A sum of squares for two coupled anharmonic coordinates

(a) A particle in two dimensions has H = −∇² + V with V = 2x⁴ + 9y⁴ − 4xy² + x²/4 (ħ²/2m = 1). E₀ is its lowest energy. Enclose E₀ between a sum of squares and a Gaussian.
(b) As in (a), with V = 2x⁴ + 9y⁴ − 4xy² + x².
(c) As in (a), with V = 2x⁴ + 9y⁴ − 4xy² + 4x².

Bounds are rounded outwards (lower ones down, upper ones up). Gaps and percentages come from the rounded numbers as printed.

(a) For any real vector field W, H = ΣAᵢ†Aᵢ + U with Aᵢ = ∂ᵢ + Wᵢ and U = V + div W − |W|². So E₀ ≥ min U.

W = (x, y) has div W = 2 and |W|² = x² + y², so
  U = 2x⁴ + 9y⁴ − 4xy² − 3x²/4 − y² + 2
    = 2(x² − y²/8 − 5/16)² + (287/32)(y² − 48x/287 − 53/574)² + (1/2)(xy − y)² + (143/574)(x − 159/286)² + 1889/1144
and E₀ ≥ 1889/1144 > 1.65.

W = (5x/4 − 1/4, 7y/4) has div W = 3 and |W|² = 25x²/16 + 49y²/16 − 5x/8 + 1/16, so
  U = 2x⁴ + 9y⁴ − 4xy² − 21x²/16 − 49y²/16 + 5x/8 + 47/16
    = 2(x² − 29/64)² + 9(y² − 2x/9 − 49/288)² + (1/18)(x − 1/2)² + 4613/2048
and E₀ ≥ 4613/2048 > 2.25.

W = (4x/3 − 4y²/3, 2y) has div W = 10/3 and |W|² = 16y⁴/9 − 32xy²/9 + 16x²/9 + 4y², so
  U = 2x⁴ + 65y⁴/9 − 4xy²/9 − 55x²/36 − 4y² + 10/3
    = 2(x² − 4/9)² + (65/9)(y² − 2x/65 − 18/65)² + (569/2340)(x − 144/569)² + 109178/46089
and E₀ ≥ 109178/46089 > 2.36.

Upper bound. Let ψ² be Gaussian with variances (α, β) and mean (x₀, 0), so that its kinetic energy is 1/(4α) + 1/(4β). Here ⟨V⟩ = 2x₀⁴ + 12x₀²α + 6α² + 27β² − 4x₀β + x₀²/4 + α/4. With α = 1/4, β = 1/6 and x₀ = 1/8, E₀ ≤ (1 + 3/2) + (865/2048 + 3/4 − 1/12 + 17/256) = 22459/6144 < 3.66.

So 2.36 ≤ E₀ ≤ 3.66, a gap of 37% of the zero-point energy (3.56). Numerically (uncertified) E₀ ≈ 3.560. On the same scale the lower bounds 1.65, 2.25 and 2.36 miss it by 54%, 37% and 34%, and the upper by 2.8%.

(b) W = (3x/2, 3y/2) has div W = 3 and |W|² = 9x²/4 + 9y²/4, so
  U = 2x⁴ + 9y⁴ − 4xy² − 5x²/4 − 9y²/4 + 3
    = 2(x² − y²/8 − 7/16)² + (287/32)(y² − 48x/287 − 95/574)² + (1/2)(xy − y)² + (143/574)(x − 285/286)² + 1215/572
and E₀ ≥ 1215/572 > 2.12.

W = (3x/2 − 1/4, 2y) has div W = 7/2 and |W|² = 9x²/4 + 4y² − 3x/4 + 1/16, so
  U = 2x⁴ + 9y⁴ − 4xy² − 5x²/4 − 4y² + 3x/4 + 55/16
    = 2(x² − y²/8 − 7/16)² + (287/32)(y² − 8x/41 − 143/574)² + (1/2)(xy − y/2)² + (13/82)(x − 5/13)² + y²/8 + 3603/1456
and E₀ ≥ 3603/1456 > 2.47.

W = (3x/2 − 5y²/4, 2y) has div W = 7/2 and |W|² = 25y⁴/16 − 15xy²/4 + 9x²/4 + 4y², so
  U = 2x⁴ + 119y⁴/16 − xy²/4 − 5x²/4 − 4y² + 7/2
    = 2(x² − 3/8)² + (119/16)(y² − 2x/119 − 32/119)² + (59/238)(x − 8/59)² + 5053/1888
and E₀ ≥ 5053/1888 > 2.67.

Upper bound. Here ⟨V⟩ = 2x₀⁴ + 12x₀²α + 6α² + 27β² − 4x₀β + x₀² + α. With α = 1/4, β = 1/6 and x₀ = 1/12, E₀ ≤ (1 + 3/2) + (4105/10368 + 3/4 − 1/18 + 37/144) = 39889/10368 < 3.85.

So 2.67 ≤ E₀ ≤ 3.85, a gap of 31% of the zero-point energy. Numerically (uncertified) E₀ ≈ 3.768. On the same scale the lower bounds 2.12, 2.47 and 2.67 miss it by 44%, 34% and 29%, and the upper by 2.2%.

(c) W = (2x, 2y) has div W = 4 and |W|² = 4x² + 4y², so
  U = 2x⁴ + 9y⁴ − 4xy² − 4y² + 4
    = 2(x² − y²/4 − 1/4)² + (71/8)(y² − 8x/71 − 21/71)² + (xy − y)² + (63/71)(x − 1/3)² + 3
and E₀ ≥ 3.

W = (9x/4 − 1/4, 9y/4) has div W = 9/2 and |W|² = 81x²/16 + 81y²/16 − 9x/8 + 1/16, so
  U = 2x⁴ + 9y⁴ − 4xy² − 17x²/16 − 81y²/16 + 9x/8 + 71/16
    = 2(x² − 25/64)² + 9(y² − 2x/9 − 9/32)² + x²/18 + 7005/2048
and E₀ ≥ 7005/2048 > 3.42.

W = (11x/5 − y², 2y) has div W = 21/5 and |W|² = y⁴ − 22xy²/5 + 121x²/25 + 4y², so
  U = 2x⁴ + 8y⁴ + 2xy²/5 − 21x²/25 − 4y² + 21/5
    = 2(x² − 47/200)² + 8(y² + x/40 − 41/160)² + (19/200)(x + 41/76)² + y²/10 + 41997/11875
and E₀ ≥ 41997/11875 > 3.53.

Upper bound. Here ⟨V⟩ = 2x₀⁴ + 12x₀²α + 6α² + 27β² − 4x₀β + 4x₀² + 4α. With α = 1/6, β = 1/6 and x₀ = 1/12, E₀ ≤ (3/2 + 3/2) + (1873/10368 + 3/4 − 1/18 + 25/36) = 47377/10368 < 4.57.

So 3.53 ≤ E₀ ≤ 4.57, a gap of 23% of the zero-point energy. Numerically (uncertified) E₀ ≈ 4.461. On the same scale the lower bounds 3.00, 3.42 and 3.53 miss it by 33%, 23% and 21%, and the upper by 2.4%.